Nucleation of superconductivity in a film in a stepped magnetic field

The linearized Ginzburg–Landau operator H = −∂²/∂x² + (−i∂/∂y − A(x))² + V(x) acts in the continuum strip, with ∂ψ/∂x = 0 at x = 0 and ∂ψ/∂x = −½ψ at x = 4. The field B = A′ is 0 for 0 < x < 2, 0 for 2 < x < 3 and 1 for 3 < x < 4, and A(0) = 0. V is −0.5 for 2 < x < 3, and otherwise 0. Enclose E, the bottom of the spectrum.

Bounds are rounded outwards (lower ones down, upper ones up), and the least values of G and the parabolas' minima are rounded down. Gaps come from the printed numbers.

Here A = 0, 0 and x − 3 in turn. For ψ = e^(iky)f(x), the potential for f is (A − k)² + V, with lowest level E(k).

From above, take f = 15 + 2x − x² on 0 < x < 4.
x | ∫f² | ∫f′² | ∫Af² | ∫A²f²
0 to 2 | 7366/15 | 8/3 | 0 | 0
2 to 3 | 2813/15 | 28/3 | 0 | 0
3 to 4 | 1433/15 | 76/3 | 1193/30 | 2507/105
The best k is ⟨A⟩ ≈ 0.0514, with energy 0.0482 + 0.0308 − 0.0026 − 0.0895 (the last from V and the boundary), so E ≤ −0.013.

At k = 0.1, for any continuous F, expanding ∫(f′ + Ff)² ≥ 0 bounds E(k) by the least of G = F′ − F² + (A − 0.1)² + V.
x | F | G | least
0 to 0.25 | −0.04x | −0.03 − 0.0016x² | −0.031
0.25 to 0.5 | −0.04x | −0.03 − 0.0016x² | −0.031
0.5 to 0.75 | −0.04x | −0.03 − 0.0016x² | −0.031
0.75 to 1 | −0.04x | −0.03 − 0.0016x² | −0.032
1 to 1.25 | −0.04x | −0.03 − 0.0016x² | −0.033
1.25 to 1.5 | −0.04x | −0.03 − 0.0016x² | −0.034
1.5 to 1.75 | −0.04x | −0.03 − 0.0016x² | −0.035
1.75 to 2 | −0.04x | −0.03 − 0.0016x² | −0.037
2 to 2.25 | −0.96 + 0.44x | −0.9716 + 0.8448x − 0.1936x² | −0.057
2.25 to 2.5 | −1.05 + 0.48x | −1.1125 + 1.008x − 0.2304x² | −0.033
2.5 to 2.75 | −1.15 + 0.52x | −1.2925 + 1.196x − 0.2704x² | −0.049
2.75 to 3 | −1.48 + 0.64x | −2.0404 + 1.8944x − 0.4096x² | −0.044
3 to 3.25 | −0.04 + 0.16x | 9.7684 − 6.1872x + 0.9744x² | −0.054
3.25 to 3.5 | −0.04 + 0.16x | 9.7684 − 6.1872x + 0.9744x² | −0.048
3.5 to 3.75 | 0.24 + 0.08x | 9.6324 − 6.2384x + 0.9936x² | −0.031
3.75 to 4 | 1.14 − 0.16x | 8.1504 − 5.8352x + 0.9744x² | −0.030
The boundary terms have the right sign, as F(0) = 0 ≥ 0 and F(4) = 0.5 ≤ 0.5, so E(0.1) ≥ −0.057, against an uncertified estimate of −0.021.

A ranges from 0 to 1, and beyond those k the potential only rises. In between, E(k) − k² is a minimum of functions linear in k, so it's concave and lies above its chords. Fine step potentials bound E(k) at each node:
k | E(k) ≥ | parabola below E back to the last node (rounded) | its minimum
0 | −0.021 | – | –
0.2 | −0.003 | k² − 0.1100k − 0.0210 | −0.025 at 0.06
1 | 0.791 | k² − 0.2075k − 0.0015 | −0.003 at 0.2
The weakest stretch, 0 to 0.2, gives E ≥ −0.025.

Finite elements at k = 0.052 give E ≤ −0.022952. Adding nodes where the bound is weakest, with each E(k) bounded to five places:
nodes | weakest k | lower | gap/max abs(B) | seconds
2 | 0.09 | −0.0293 | 0.0063 | 0.07
4 | 0.06 | −0.023002 | 5.0e-5 | 0.1
5 | 0.05 | −0.022968 | 1.6e-5 | 0.1
With 5 nodes, the parabolas stay above the unrounded upper bound outside [0, 0.08], so any minimizing k lies there.

At k = 0.052, ⟨x⟩ ≈ 1.73, ⟨(A − k)²⟩ ≈ 0.0283 and E″ ≈ 1.9, and the regions hold 0.5890, 0.2831 and 0.1279 of the state (uncertified).